Testing a local energy checked on a grid for a Morse-like well

A particle on the line has H = −d²/dx² + V with V = (1/2)e^(−3x) − 4e^(−2x) (ħ²/2m = 1). E₀ is its lowest energy. Put y = e^(−x) > 0, so that y′ = −y and V = y³/2 − 4y². Let C be the least value of Hξ/ξ at y = 1/2, 1 and 2, where ξ > 0 has −ξ′/ξ = 4 − 2y. Prove or refute the claim E₀ ≥ C.

Bounds are rounded outwards (lower ones down, upper ones up), and in the proof C is rounded towards E₀. Gaps and percentages come from the rounded numbers as printed.

The local energy is y³/2 − 4y² + 2y − (4y² − 16y + 16) = y³/2 − 8y² + 18y − 16, with the values
  y = 1/2: 1/16 − 2 + 9 − 16 = −143/16
  y = 1: 1/2 − 8 + 18 − 16 = −11/2
  y = 2: 4 − 32 + 36 − 16 = −8
so C = −143/16 > −8.94. But at y = 4 it is 32 − 128 + 72 − 16 = −40, which is lower, so Barta's inequality with ξ does not give C.

Take ψ = φ = y^(19/2) e^(−2y), so that ψ′/φ = 2y − 19/2. Averaging over the normalized φ², ⟨yⁿ⁺¹⟩/⟨yⁿ⟩ = (n + 19)/4, so ⟨y⟩ = 19/4, ⟨y²⟩ = 95/4 and ⟨y³⟩ = 1995/16. Then
  kinetic = ⟨4y² − 38y + 361/4⟩ = 95 − 361/2 + 361/4 = 19/4
  potential = ⟨y³/2 − 4y²⟩ = 1995/32 − 95 = −1045/32
and E₀ ≤ 19/4 − 1045/32 = −893/32 < −27.90. That is less than C, so the claim is false.

A valid lower bound. For real W(x), integrating ‖ψ′ + Wψ‖² by parts gives H = A†A + U, with A = d/dx + W and U = V + W′ − W². As A†A ≥ 0, E₀ ≥ inf U, and a number lies under U if the difference can be written with no negative term. With W = by + a, U = y³/2 − (b² + 4)y² − (2ab + b)y − a², and inf U is largest near a = 5.66 and b = −1.16. For W = 5 − y,
  W′ = y and W² = y² − 10y + 25
  U = y³/2 − 5y² + 11y − 25
  U + 131/4 = y³/2 − 5y² + 11y + 31/4 = (y − 21/4)²(y/2 + 3/32) + (5/32)(y − 23/4)² ≥ 0
so E₀ ≥ −131/4 = −32.75.

So −32.75 ≤ E₀ ≤ −27.90, a gap of 49% of the zero-point energy (9.94). Numerically (uncertified) E₀ ≈ −27.985. On the same scale the lower bound misses it by 48%, and the upper by 0.86%. C ≈ −8.938 lies above the numerical E₀ by 192% of that scale.